Bounds on the addition energy of a Möbius ladder with 5 rungs in the extended Hubbard model

The 10 sites have one orbital each, and the 15 bonds are 1–2–…–10, 1–6, 1–10, 2–7, 3–8, 4–9 and 5–10. The Hamiltonian is H = −t Σ hᵢⱼ + U Σ nᵢ↑nᵢ↓ + V Σ (nᵢ − 1)(nⱼ − 1), where hᵢⱼ = Σσ (c†ᵢσ cⱼσ + h.c.) hops along a bond. Here t = 1, U = 6 and V = 3 on the bonds, so energies are in units of t.

E(N) is the lowest energy of this finite lattice model with N electrons and any spin. We bound Δ = E(7) + E(5) − 2E(6).

Bounds are rounded outwards (lower ones down, upper ones up). Differences and percentages come from the printed numbers.

The one-electron levels are ±3, ±1.618 (twice) and ±0.618 (twice), so six free electrons close a shell below a gap of 1.000. The interaction alone is least for occupations such as 1010101010, 2010101010 and 2020101010, with 5, 6 and 7 electrons.

energy | N = 5 | N = 6 | N = 7 | second difference
free electrons | −10.854 | −12.472 | −13.090 | 1.000
least interaction energy | 0 | −3 | −6 | 0
best determinant found (upper bounds) | −2.520 | −7.018 | −10.366 | 1.150
Lanczos vector (upper bounds) | −2.926 | −7.581 | −10.973 | 1.263

The Lanczos vectors have spins 1/2, 0 and 1/2. To prove Δ > 0, lower bounds on E(5) and E(7) must add up to more than 2×(−7.581) = −15.162. For each N we minimize ⟨H⟩ over moments for which ⟨A†B⟩ is a positive semidefinite matrix and ⟨A†(Σnᵢ − N)⟩ = 0, averaging over the 20 permutations of the sites that preserve H, and verify the dual solution in interval arithmetic. For N = 5 and 7 every multiplet has a member with total Sᶻ = ½, so that is fixed too. Rung 0 draws A and B from 1, cᵢσ, nᵢ, nᵢ↑nᵢ↓, cᵢ↑cᵢ↓ and the spins Sᵢ, and each later rung adds a family, all together with adjoints, spin-rotated images and i ↔ j.

rung | added | most moments | seconds | E(5) ≥ | E(6) ≥ | E(7) ≥ | Δ ≥ | Δ ≤
0 | – | 53 | 0.2 | −16.855 | −25.073 | −27.491 | −29.184 | 36.247
1 | nᵢ↓cᵢ↑ on the 10 sites | 73 | 0.2 | −14.444 | −20.641 | −24.332 | −23.614 | 27.383
2 | c†c and cc on all 45 pairs (the D, Q and G conditions) | 497 | 6.5 | −3.611 | −9.287 | −13.411 | −1.860 | 4.675
3 | Sᶻᵢcⱼ↑ + S⁻ᵢcⱼ↓ on the 15 bonds | 573 | 7.9 | −3.611 | −9.287 | −13.411 | −1.860 | 4.675
4 | nᵢcⱼ↑ on the 15 bonds | 715 | 9.0 | −3.597 | −9.091 | −12.872 | −1.307 | 4.283
5 | c†ⱼ↓cᵢ↑cᵢ↓ on the 15 bonds | 914 | 10 | −3.574 | −9.012 | −12.753 | −1.165 | 4.125
6 | Sᶻᵢcₖ↑ + S⁻ᵢcₖ↓ on the 20 pairs i, k two bonds apart | 1280 | 24 | −3.523 | −8.929 | −12.674 | −1.035 | 3.959

No rung decides the sign of Δ, which the trial states put at 1.263. The last brackets on the three energies are 0.597, 1.348 and 1.701 wide, which makes that on Δ 4.994 wide, or 395% of the trial states' |Δ|.

Rung 6 gives these bounds when it is told less about the sector.

rung 6 with | E(5) ≥ | E(6) ≥ | E(7) ≥ | Δ ≥ | Δ ≤
no condition on Sᶻ | −3.576 | −8.929 | −12.722 | −1.136 | 3.959
only ⟨Σnᵢ⟩ = N | −3.686 | −8.984 | −12.801 | −1.325 | 4.069

These are some of the last rung's uncertified moments, with the symmetry-averaged trial states' in brackets.

moment | N = 5 | N = 6 | N = 7
⟨n₁⟩ | 0.500 (0.500) | 0.600 (0.600) | 0.700 (0.700)
Σ⟨nᵢ↑nᵢ↓⟩ | 0.072 (0.071) | 0.437 (0.570) | 1.065 (1.285)

Around other electron numbers, rung 6 gives:

N | E(N) ≥ | E(N) ≤ | Δ ≥ | trial Δ | Δ ≤
2 | 21.786 | 21.787 | – | – | –
3 | 12.503 | 12.605 | 0.354 | 0.987 | 1.191
4 | 3.778 | 4.410 | 0.160 | 0.859 | 2.123
5 | −3.523 | −2.926 | 0.701 | 2.681 | 3.875
6 | −8.929 | −7.581 | −1.035 | 1.263 | 3.959
7 | −12.674 | −10.973 | −2.378 | 0.731 | 4.133
8 | −15.395 | −13.634 | −2.484 | 0.520 | 4.042
9 | −17.078 | −15.775 | −2.293 | −0.279 | 2.327
10 | −18.448 | −18.195 | – | – | –